Cutting aniline into fragments: lower bounds in the Hubbard model

The molecule is C₆H₇N, with the SMILES Nc1ccccc1. Its seven heavy atoms, numbered in that order, have one π orbital each, and the seven bonds are 1–2–…–7 and 2–7. The Hamiltonian is H = −t Σ hᵢⱼ + Σ εᵢnᵢ + U Σ nᵢ↑nᵢ↓, where hᵢⱼ = Σσ (c†ᵢσ cⱼσ + h.c.) hops along a bond. Here t = 1 and U = 4, so energies are in units of t. The site energy εᵢ is −3.5 on nitrogen 1, and 0 elsewhere.

We bound E₀, the lowest energy of this finite lattice model with eight π electrons, using interacting pieces of at most six atoms.

Bounds are rounded outwards (lower ones down, upper ones up). Gaps and percentages come from the printed numbers.

From above, the best determinant found, which breaks spin symmetry with |n↑ − n↓| up to 0.76, gives −6.108 and a Lanczos vector of spin 0 over 1225 determinants gives E₀ ≤ −6.952, with a hopping energy of −6.86. For a lower bound, put xᵢ = nᵢ − 1 and qᵢ = xᵢ²/2. Since Σxᵢ = 1, the on-site terms equal 4Σqᵢ − 3.5x₁ − 1.5, and any multiple μ(Σxᵢ − 1) can be subtracted. If H is cut into pieces, E₀ is at least the sum of their lowest eigenvalues, each taken over all electron numbers N and spins S (Anderson's bound).

Start with the bonds. Each term is shared equally among those of the seven pieces that contain it. Here μ = 2.4, which leaves a constant of 0.9. Like pieces share a row.

piece | how many | N, S | energy ≥
−h₁₂ + 4q₁ + (4/3)q₂ − 5.9x₁ − 0.8x₂ | 1 | 3, 1/2 | −4.14903
−h₂₃ + (4/3)q₂ + 2q₃ − 0.8x₂ − 1.2x₃ | 2 | 2, 0 | −1.34980
−h₃₄ + 2(q₃ + q₄) − 1.2(x₃ + x₄) | 4 | 2, 0 | −1.23607

So E₀ ≥ 0.9 − 4.14903 − 2×1.34980 − 4×1.23607 = −10.89291. The pieces' ground states disagree: ⟨q₂⟩ is 0.029 in {1, 2} but 0.158 in {2, 7} (the symmetry-averaged trial state has 0.130). Moving a little of a term to the piece where it contributes the higher energy raises the sum.

The next table tunes the shares, then adds a free-electron piece that spans the whole graph (its minimum is −Σ|one-electron levels|), and then lets overlapping pieces trade terms Sᵢ·Sⱼ, xᵢxⱼ and longer hops that cancel in the sum. Each entry has its own tuned μ. A piece that lies inside a larger one is dropped. A linking piece is a bond that those rings miss, with its neighbours if that makes at most six.

pieces | how many | atoms in each | equal | tuned | free piece | trades | gap/hopping energy | seconds
bonds | 7 | 2 | −10.893 | −10.670 | −9.718 | −9.718 | 40% | 0.5
stars (an atom and its neighbours) | 6 | 3–4 | −8.072 | −7.641 | −7.641 | −7.629 | 9.9% | 0.7
connected triples | 8 | 3 | −8.404 | −7.812 | −7.812 | −7.773 | 12% | 0.7
hexagons with linking pieces | 2 | 4–6 | −7.293 | −7.010 | −7.010 | −6.995 | 0.63% | 3.0
connected sets of four | 9 | 4 | −8.057 | −7.437 | −7.437 | −7.308 | 5.2% | 1.2
bonds with all their neighbours | 6 | 4–5 | −7.984 | −7.369 | −7.369 | −7.273 | 4.7% | 1.1

For the hexagons with linking pieces, the three steps remove 83%, 0% and 4% of the equal shares' gap.

Here is a whole certificate on the hexagons with linking pieces, with the shares from the column “trades” rounded. Here μ = 1.2, which leaves a constant of −0.3. One piece is left with no terms. A piece's slack is its mean in the trial state less its bound.

piece | copies | N, S | energy ≥ | slack
−h₁₂ − 0.22(h₂₃ + h₂₇) + 0.03h₃₇ + 4q₁ + 1.68q₂ + 0.22(q₃ + q₇) − 4.7x₁ − 0.17x₂ + 0.03(x₃ + x₇) − 0.11(x₂x₃ + x₂x₇) − 0.22x₃x₇ − 0.09(S₂·S₃ + S₂·S₇) + 0.1S₃·S₇ | 1 | 6, 0 | −3.159 | 0.029
−0.78(h₂₃ + h₂₇) − (h₃₄ + h₄₅ + h₅₆ + h₆₇) − 0.03h₃₇ + 2.32q₂ + 3.78(q₃ + q₇) + 4(q₄ + q₅ + q₆) − 1.03x₂ − 1.23(x₃ + x₇) − 1.2(x₄ + x₅ + x₆) + 0.11(x₂x₃ + x₂x₇) + 0.22x₃x₇ + 0.09(S₂·S₃ + S₂·S₇) − 0.1S₃·S₇ | 1 | 7, 1/2 | −3.542 | 0.019

So E₀ ≥ −0.3 − 3.159 − 3.542 = −7.001. The slacks add up to 0.048, which is this certificate's gap up to rounding, and 60% of that lies in the piece on {1, 2, 3, 7}. The best entry in the table of all the cuts gives −6.995 ≤ E₀ ≤ −6.952.